Bounds on the lowest ²E′ and ⁴A₂′ levels of B₃¹²⁺ (equilateral triangle, R = 1 bohr)

Three electrons move in the continuum around fixed nuclei: B(1), B(2) and B(3) form an equilateral triangle of side R, where R = 1. In atomic units Ĥ = h₁ + h₂ + h₃ + 1/r₁₂ + 1/r₁₃ + 1/r₂₃, with h = −∇²/2 − 5/r_B(1) − 5/r_B(2) − 5/r_B(3). Energies omit the nuclear repulsion, 3·25/1 = 75. The point group is D3h, with B(1) at (0.58, 0, 0), B(2) at (−0.29, 0.50, 0) and B(3) at (−0.29, −0.50, 0). In each of the sectors ²E′ (transforming like x) and ⁴A₂′ (transforming like y(3x² − y²)), the levels are E₀ ≤ E₁ ≤ …, with each multiplet counted once. Enclose E₀.

Bounds are rounded outwards (lower ones and ρ down, upper ones up). Percentage gaps come from the printed numbers.

The simplest bound unites the centres. With the hydrogen-like g_A = −∇²/2 − 15/r_A, h = (1/3)g_B(1) + (1/3)g_B(2) + (1/3)g_B(3), so dropping the repulsion and filling each g's shells gives at least −253.125 for doublets (1s² 2s) and −168.75 for quartets (1s 2s 2p). The states of h below −5.33 are counted by the eigenvalues above 1 of its Birman–Schwinger kernel. Expanding that in 1950 Sturmians, with a bound on the rest, shows that eigenvalue number 29 is at most 0.973, so there are only 28: 6×a₁′ + 6×e′ + 3×a₂″ + 3×e″ + a₂′. Gaussian orbitals |i⟩ approximate those, and 3×a₁′ + a₂′ + 3×e′ + e″ more allow for correlation. Bounds on their residuals prove h ≥ Σ eᵢ|i⟩⟨i| − 5.33(1 − P), where P projects on all 40. These are the main ones used below, with their radius about the centre of charge and their e:

orbital | √⟨r²⟩ | e
1a₁′ | 0.593 | −23.873
1e′ | 0.651 | −21.981
1a₂″ | 0.777 | −13.343
2a₁′ | 0.706 | −12.787
2e′ | 0.86 | −12.046
3e′ | 1.3 | −9.301

Without repulsion a configuration has its bare energy, the sum of its e. Bazley's projection restores part of the repulsion: by Cauchy–Schwarz, 1/r₁₂ is at least the operator that is (Q r₁₂ Q)⁻¹ on a set Q of orbital pairs and 0 elsewhere. One use of it is to split Ĥ into pairs, as half the sum of hᵢ + hⱼ + 2/rᵢⱼ. Each term is then above −43.715 (³E′) as a triplet and −44.893 (¹A₁′) as a singlet. That gives (3/4)(−43.715 − 44.893) ≥ −66.456 for doublets, which have on average 3/2 pairs of each kind, and (3/2)(−43.715) ≥ −65.573 for quartets, whose three pairs are all triplets. With the three projected repulsions kept together, a state with an electron outside P is only known to lie above the other two electrons' bound plus that electron's −5.33. That is a ceiling on the bounds, at −46.220 − 5.33 = −51.550 for doublets and −44.777 − 5.33 = −50.107 for quartets. With all pairs in Q, the sectors with the lowest bounds are:

sector | lowest configuration | bare | configurations | E₀ ≥
²E′ | (1a₁′)² 1e′ | −23.873 − 23.873 − 21.981 = −69.727 | 3878 | −65.658
²A₂′ | 1a₁′ (1e′)² | −23.873 − 21.981 − 21.981 = −67.835 | 1849 | −63.052
²A₁′ | 1a₁′ (1e′)² | −23.873 − 21.981 − 21.981 = −67.835 | 2024 | −62.941
²A₂″ | (1a₁′)² 1a₂″ | −23.873 − 23.873 − 13.343 = −61.089 | 1690 | −57.230
²E″ | 1a₁′ 1e′ 1a₂″ | −23.873 − 21.981 − 13.343 = −59.197 | 3233 | −55.715
⁴A₂′ | 1a₁′ (1e′)² | −23.873 − 21.981 − 21.981 = −67.835 | 903 | −64.661
⁴E″ | 1a₁′ 1e′ 1a₂″ | −23.873 − 21.981 − 13.343 = −59.197 | 1543 | −55.848
⁴E′ | 1a₁′ 1e′ 2a₁′ | −23.873 − 21.981 − 12.787 = −58.641 | 1746 | −55.034
⁴A₁′ | 1a₁′ 1e′ 2e′ | −23.873 − 21.981 − 12.046 = −57.900 | 854 | −54.779
⁴A₁″ | (1e′)² 1a₂″ | −21.981 − 21.981 − 13.343 = −57.305 | 763 | −54.018

The next bare energies in ²E′ are 1a₁′ (1e′)² at −67.835, (1e′)³ at −65.943 and (1a₁′)² 2e′ at −59.792. The next bare energies in ⁴A₂′ are 1a₁′ 1e′ 2e′ at −57.900, (1e′)² 2a₁′ at −56.749 and 1a₁′ 1e′ 3e′ at −55.155. With Q limited to pairs of the lowest orbitals (33 s in all), the ceiling and the first two levels' bounds are:

orbitals | ²E′ ceiling | E₀ ≥ | E₁ ≥ | ⁴A₂′ ceiling | E₀ ≥ | E₁ ≥
3 | −51.648 | −65.927 | −63.943 | −50.179 | −64.856 | −56.896
4 | −51.644 | −65.923 | −63.942 | −50.179 | −64.856 | −56.896
5 | −51.626 | −65.872 | −63.856 | −50.153 | −64.809 | −56.870
8 | −51.606 | −65.818 | −63.774 | −50.139 | −64.765 | −54.651
13 | −51.598 | −65.784 | −63.715 | −50.131 | −64.734 | −54.630
19 | −51.596 | −65.775 | −63.696 | −50.128 | −64.725 | −54.554
28 | −51.587 | −65.755 | −63.670 | −50.124 | −64.712 | −54.526
33 | −51.576 | −65.727 | −63.609 | −50.118 | −64.695 | −54.464
40 | −51.550 | −65.658 | −63.467 | −50.107 | −64.661 | −54.408

For a normalized ψ of K symmetrized correlated Gaussians, λ = ⟨Ĥ⟩ is an upper bound and r = (Ĥ − λ)ψ is the residual. If λ < ρ ≤ E₁, then (Ĥ − E₀)(Ĥ − ρ) ≥ 0, which gives Temple's E₀ ≥ λ − ‖r‖²/(ρ − λ). Even with half its kinetic energy, h is certified to stay above −42. So with T the electrons' kinetic energy and any s > 0, Ĥ + c ≥ (T + s)/2 for c = 126 + s/2. Dividing the product by Ĥ + c discounts the residual's short wavelengths, and gives the weighted bound E₀ ≥ λ − μ(ρ + c)/(ρ − λ) for a certified μ ≥ 2⟨r|(T + s)⁻¹|r⟩. Both norms are rounded up far enough to cover the rounding of λ.

²E′ has ρ = −63.47, s = 20 and c = 136:

K | λ | ‖r‖² | μ | Temple's bound | weighted bound | seconds
2 | −62.999 | 496 | 3.46 | no bound | no bound | 0.1
4 | −64.608 | 375 | 1.17 | −394.2 | −139.178 | 0.2
8 | −65.154 | 324 | 0.567 | −257.6 | −89.575 | 0.6
16 | −65.400 | 207 | 0.223 | −172.7 | −73.781 | 2.1
32 | −65.493 | 126 | 0.0757 | −127.8 | −68.208 | 6.4
64 | −65.522 | 67.9 | 0.0186 | −98.7 | −66.180 | 30
128 | −65.530 | 30.7 | 0.00411 | −80.5 | −65.675 | 110

In the last row ρ − λ = 2.060, so the weighted bound subtracts 0.00411·72.53/2.060 ≤ 0.145.

⁴A₂′ has ρ = −54.41, s = 20 and c = 136:

K | λ | ‖r‖² | μ | Temple's bound | weighted bound | seconds
2 | −63.995 | 478 | 1.25 | −113.9 | −74.636 | 0.1
4 | −64.441 | 320 | 0.350 | −96.4 | −67.288 | 0.3
8 | −64.577 | 148 | 0.0607 | −79.2 | −65.065 | 0.7
16 | −64.603 | 81.3 | 0.0162 | −72.58 | −64.733 | 2.1
32 | −64.6097 | 36.9 | 0.00258 | −68.23 | −64.6304 | 9.2
64 | −64.61070 | 17.8 | 0.000616 | −66.36 | −64.61563 | 33
128 | −64.610904 | 8.35 | 9.59×10⁻⁵ | −65.430 | −64.611672 | 120

In the last row ρ − λ = 10.200904, so the weighted bound subtracts 9.59×10⁻⁵·81.59/10.200904 ≤ 0.000768.

Here are the lower bounds together. In brackets is each one's gap to the best upper bound, relative to the ionization energy (the ion's ground energy, from a separate trial function, less this level's upper bound: −46.155 + 65.530 = 19.375 for ²E′) and the mean electron repulsion (3.159 for ⁴A₂′).

method | ²E′ | ⁴A₂′
united centres | −253.125 (968%) | −168.75 (3297%)
bare | −69.727 (22%) | −67.835 (102%)
pairs | −66.456 (4.8%) | −65.573 (30%)
Bazley, 40 orbitals | −65.658 (0.66%) | −64.661 (1.6%)
Temple | −80.5 (77%) | −65.430 (26%)
weighted | −65.675 (0.75%) | −64.611672 (0.024%)
E₀ ∈ | [−65.658, −65.530] | [−64.611672, −64.610904]

⁴A₂′ − ²E′ is in [0.918328, 1.047096], and the first row whose bound on ⁴A₂′ proves that order is "Bazley, 40 orbitals". Adding 75 for the centres puts ²E′ above 9.342, at least 46.842 above separated ground-state B⁴⁺ + B⁴⁺ + B⁴⁺ (−25/2 − 25/2 − 25/2 = −37.5). Adding 75 for the centres puts ⁴A₂′ above 10.388, at least 47.888 above separated ground-state B⁴⁺ + B⁴⁺ + B⁴⁺. The lowest doublet is ²E′, as the same methods give ²A₂′ ≥ −63.052, ²A₁′ ≥ −62.941, ²A₂″ ≥ −57.230 and at least −55.715 in every other sector. The lowest quartet is ⁴A₂′, as the same methods give ⁴E″ ≥ −55.848, ⁴E′ ≥ −55.034, ⁴A₁′ ≥ −54.779 and at least −54.018 in every other sector. The last trial functions have these means, which are not bounds (Σ runs over the electrons or their pairs, and equivalent centres are averaged):

state | kinetic energy | r₁₂ | Σ1/rᵢⱼ | Σ1/r_B(1)
²E′ | 34.199 | 0.947 | 3.764 | 6.899
⁴A₂′ | 38.666 | 1.02 | 3.159 | 7.096